Thermal magnetization of the spin-½ Heisenberg ferromagnet in a field on the NbO net with two types of bond at T = 10

The infinite NbO net has sites A, B and C in each cell (x,y,z). With a bare letter meaning cell 0, the bonds of type 1 are the translates of A–B, A–B(−1,−1,0), A–C, A–C(−1,0,−1) and B–C(0,1,0); those of type 2 are the translates of B–C(0,0,−1). Each site has Pauli matrices σ = (X, Y, Z), and H is the sum of −σᵢ·σⱼ over bonds of type 1, −(1/2) σᵢ·σⱼ over bonds of type 2 and −4 Zᵢ over sites. Bound ⟨Z₁⟩, where spin 1 is on A, in any equilibrium state at temperature T = 10 that has all of H's symmetries.

Bounds are rounded outwards (lower ones down, upper ones up), unless marked "about". Gaps come from the printed numbers.

In equilibrium no local operator a can lower the free energy, which gives the energy–entropy balance ⟨a†[H,a]⟩/T ≥ ⟨a†a⟩ ln(⟨a†a⟩/⟨aa†⟩). The right side is convex, and so at least its tangent (1 + t)⟨a†a⟩ − c⟨aa†⟩ whenever c ≥ eᵗ.

Number the nearby sites 2 = B, 3 = B(−1,−1,0), 4 = C, 5 = C(−1,0,−1), 6 = A(1,1,0), 7 = C(0,1,0), 8 = C(0,0,−1). Then [H, X₁] = 2iZ₁Y₂ − 2iY₁Z₂ + 2iZ₁Y₃ − 2iY₁Z₃ + 2iZ₁Y₄ − 2iY₁Z₄ + 2iZ₁Y₅ − 2iY₁Z₅ − 8iY₁ and [H, Z₁] = 2iY₁X₂ − 2iX₁Y₂ + 2iY₁X₃ − 2iX₁Y₃ + 2iY₁X₄ − 2iX₁Y₄ + 2iY₁X₅ − 2iX₁Y₅, and so on. Symmetry, with complex conjugation, reduces the averages needed below to m₁ = ⟨Z₁⟩, m₂ = ⟨Z₂⟩, m₃ = ⟨X₁X₂⟩, m₄ = ⟨Z₁Z₂⟩, m₅ = ⟨X₂X₇⟩, m₆ = ⟨Z₂Z₇⟩, m₇ = ⟨X₂X₈⟩ and m₈ = ⟨Z₂Z₈⟩. Each inequality is scaled to whole numbers.

For a lower bound:
a = X₂ + iY₂ has ⟨a†a⟩ = 2 − 2m₂, ⟨aa†⟩ = 2 + 2m₂ and ⟨a†[H,a]⟩ = −16 − 8m₁ + 10m₂ + 8m₃ + 8m₄ + 4m₅ + 4m₆ + 2m₇ + 2m₈, and with t = 0, c = 1 gives −8 − 4m₁ + 25m₂ + 4m₃ + 4m₄ + 2m₅ + 2m₆ + m₇ + m₈ ≥ 0.
a = X₁ + iY₁ has ⟨a†a⟩ = 2 − 2m₁, ⟨aa†⟩ = 2 + 2m₁ and ⟨a†[H,a]⟩ = −16 + 16m₁ − 16m₂ + 16m₃ + 16m₄, and with t = 0, c = 1 gives −2 + 7m₁ − 2m₂ + 2m₃ + 2m₄ ≥ 0.
The positive operator (1 − X₁X₃)(1 − Y₁Y₃) gives 1 − 2m₃ − m₄ ≥ 0.
The positive operator (1 − X₂X₇)(1 − Y₂Y₇) gives 1 − 2m₅ − m₆ ≥ 0.
Added with weights 1, 13, 15, 1, these make −18 + 87m₁ − m₂ + 15m₄ + m₆ + m₇ + m₈ ≥ 0. As no m exceeds 1 in size, m₁ ≥ −1/87, about −0.011.

For an upper bound:
a = X₂ − iY₂ has ⟨a†a⟩ = 2 + 2m₂, ⟨aa†⟩ = 2 − 2m₂ and ⟨a†[H,a]⟩ = 16 + 8m₁ + 22m₂ + 8m₃ + 8m₄ + 4m₅ + 4m₆ + 2m₇ + 2m₈, and with t = 3/2, c = 9/2 gives 28 + 4m₁ − 59m₂ + 4m₃ + 4m₄ + 2m₅ + 2m₆ + m₇ + m₈ ≥ 0.
a = X₁ − iY₁ has ⟨a†a⟩ = 2 + 2m₁, ⟨aa†⟩ = 2 − 2m₁ and ⟨a†[H,a]⟩ = 16 + 16m₁ + 16m₂ + 16m₃ + 16m₄, and with t = 3/2, c = 9/2 gives 14 − 31m₁ + 4m₂ + 4m₃ + 4m₄ ≥ 0.
The positive operator (1 − X₁X₃)(1 − Y₁Y₃) gives 1 − 2m₃ − m₄ ≥ 0.
Added with weights 1, 14, 30, these make 254 − 430m₁ − 3m₂ + 30m₄ + 2m₅ + 2m₆ + m₇ + m₈ ≥ 0. As no m exceeds 1 in size, m₁ ≤ 293/430, about 0.681.

Imposing this for every a on k connected sites, at 12 equally spaced t up to ±1.1, with stationarity and positive density matrices on k + 1 sites, is a semidefinite program. Gaps are relative to the last interval's midpoint, 0.511.
k | shapes of k sites | unknown averages | m₁ ≥ | m₁ ≤ | gap | time
1 | 2 | 8 | 0.020 | 0.701 | 133% | 0.2 s
2 | 3 | 41 | 0.390 | 0.591 | 39% | 0.6 s
3 | 6 | 313 | 0.449 | 0.572 | 24% | 20 s

At k = 3, the range is [−1.000, 1.000] without the balance inequalities, [0.444, 1.000] with only the negative t, [0.300, 0.574] with only the positive t, and [0.445, 0.591] with four t up to ±0.9. Leaving out stationarity gives [0.448, 0.574]. At other temperatures, with the t spaced to suit, it is [0.105, 0.115] at T = 40, [0.220, 0.256] at T = 20, [0.771, 0.922] at T = 5 and [0.964, 0.997] at T = 5/2.